A moment bootstrap for the spinless t–V model on the star lattice at n = 1/2

Spinless fermions move on an infinite two-dimensional lattice with sites A, B, C, D, E and F in each cell. Each cell's bonds, with the far end's cell offset in brackets, are of two types:
  α (in triangles): A–B, A–C, B–C, D–E, D–F, E–F, with t = 1
  β (between triangles): A–D, E–B(1,0), F–C(0,1), with t = 1.5
Each site has three bonds.

  H = Σ_bonds [−t T_ij + V q_i q_j],

with T_ij = c†_i c_j + h.c. and q_i = n_i − ½. Here V = 1. There are n = 1/2 fermions per site, or 3 per cell, and e is the ground-state energy per site. Which families of operators raise the lower bound on e most?

Bounds on e are rounded outwards (lower ones down, upper ones up), and a tiny safety margin can shift even round values. Gaps and percentages come from the rounded bounds.

For any operators O_a, the matrix ⟨O_a† O_b⟩ is positive semidefinite. The expectation values (moments) of a ground state averaged over the symmetries of H obey this. So the least energy of all symmetric moments that do, and that have the given density, is a lower bound, which a sum of squares certifies. Sites are named by position, so B10 is site B of cell (1,0). The equation of motion
  [c(A00), H] = −[c(B00) + c(C00)] − 1.5 c(D00) + [q(B00) + q(C00) + q(D00)] c(A00)
suggests which O to try.

Positive density matrices on single bonds, kept throughout, give e ≥ −2.1251. At that optimum the amplitudes g = ⟨c†_i c_j⟩ around a site have Σg² = 3 × 0.500² ≈ 0.750, above Pauli's limit ⟨n⟩(1 − ⟨n⟩) = 0.500 × 0.500 ≈ 0.250. Operators are taken from windows: those of radius 0 to 6, counted in bonds, around the sites A00 B00 C00 hold 3, 6, 12, 18, 30, 42 and 57 sites. Taking as O every c_i and c†_i in the largest window gives −1.2942. With windows of radius 0, 1, 2, 3, 5 and 6 this bound is −1.6251, −1.3845, −1.3081, −1.2997, −1.2950 and −1.2942.

Upper bounds come from trial states. Uncorrelated sites, filled at random, have energy 0. A Hartree–Fock state with about equal densities on all sites gives e ≤ −1.0227. Separate strips holding 8/9 of the bonds, in matrix-product states of bond dimension 50, give e ≤ −1.0046. A gap is the distance from a lower bound to −1.0227, relative to the energy 1.0227 gained over the uncorrelated sites.

Each round now tries every remaining family and keeps the best. One-site operators fill the window of radius 5, and the others that of radius 4, which has 39 bonds. Here a pair i, j is a bond; a triple i, j, k is any three connected sites; l is two bonds from i. Adjoints are included. The 6-site ρ is the density matrix of the sites A00 B00 C00 D00 E00 F00. A ground state also has ⟨[H, O]⟩ = 0, which is tried for number-conserving O of low degree whose equation needs no new moments. Trials above a size limit were skipped. Each entry is the rise of the rounded lower bound, in percent of the distance 0.2715 from −1.2942 to the upper bound, and 0 stands for anything under 0.05.
family | new moments at first | round 1 | round 2 | round 3 | round 4
{n_i, c†_i c_j} | 234 | 81.7 | 0 | 0.2 | 0.2
c_i c_j | 55 | 35.7 | 0 | 0 | 0
q_i c_j | 387 | 91.7 | kept | kept | kept
c†_i c_j c_k | 1124 | 0 | not tried | not tried | not tried
q_i q_j c_k | 1155 | 84.7 | not tried | not tried | not tried
c_i c_j c_k | 110 | 61.4 | 0 | 0 | 0
c†_i c_l | 127 | 0 | 0 | 0 | 0
q_i c_l | 453 | 0.7 | 1.8 | kept | kept
6-site ρ | 143 | 85.2 | 0.6 | 0.2 | kept
⟨[H, O]⟩ = 0 | 0 | no equations | 0 | 0 | 0.1
Once q_i c_j is in, the gain from q_i c_l grows from 0.7% to 1.8%. Most of what 6-site ρ offered in round 1 is also supplied by q_i c_j. Most of what {n_i, c†_i c_j} offered in round 1 is also supplied by q_i c_j.

In the ladder each row adds to those above it. The last columns are some uncertified means at one optimum. Sums and limits use their unrounded values.
added | moments | largest matrix | seconds for this solve alone | lower bound | gap | T_ij on α | q_i q_j on α | T_ij on β | q_i q_j on β | Σg² | Pauli's limit
bonds only | 5 | 2 | <0.1 | −2.1251 | 108% | 1.000 | −0.250 | 1.000 | −0.250 | 0.750 | 0.250
c_i | 66 | 57 | 0.1 | −1.2942 | 27% | 0.335 | −0.250 | 0.779 | −0.250 | 0.208 | 0.250
q_i c_j | 453 | 135 | 1 | −1.0452 | 2.2% | 0.313 | −0.053 | 0.787 | −0.177 | 0.204 | 0.250
q_i c_l | 1266 | 207 | 8 | −1.0402 | 1.7% | 0.312 | −0.048 | 0.791 | −0.174 | 0.205 | 0.250
6-site ρ | 1365 | 207 | 7 | −1.0397 | 1.7% | 0.313 | −0.047 | 0.791 | −0.173 | 0.205 | 0.250
{n_i, c†_i c_j} | 1575 | 207 | 11 | −1.0391 | 1.6% | 0.316 | −0.046 | 0.788 | −0.171 | 0.205 | 0.250

From the bound −1.0391 after round 4, leaving out c_i costs 0.0322; q_i c_j costs 0.0077; q_i c_l costs 0.0023; 6-site ρ costs 0.0006; {n_i, c†_i c_j} costs 0.0006.

The gap 0.0164 of the best bound splits among the terms of H by the difference of their uncertified means:
term | coefficient per site | mean in the bound | in the best trial state | part of the gap
T_ij on α bonds | −1 | 0.31584 | 0.30339 | 0.0125
q_i q_j on α bonds | 1 | −0.04641 | −0.02301 | 0.0234
T_ij on β bonds | −0.75 | 0.78822 | 0.81718 | −0.0217
q_i q_j on β bonds | 0.5 | −0.17132 | −0.16694 | 0.0022

Result: −1.0391 ≤ e ≤ −1.0227, a gap of 1.6%.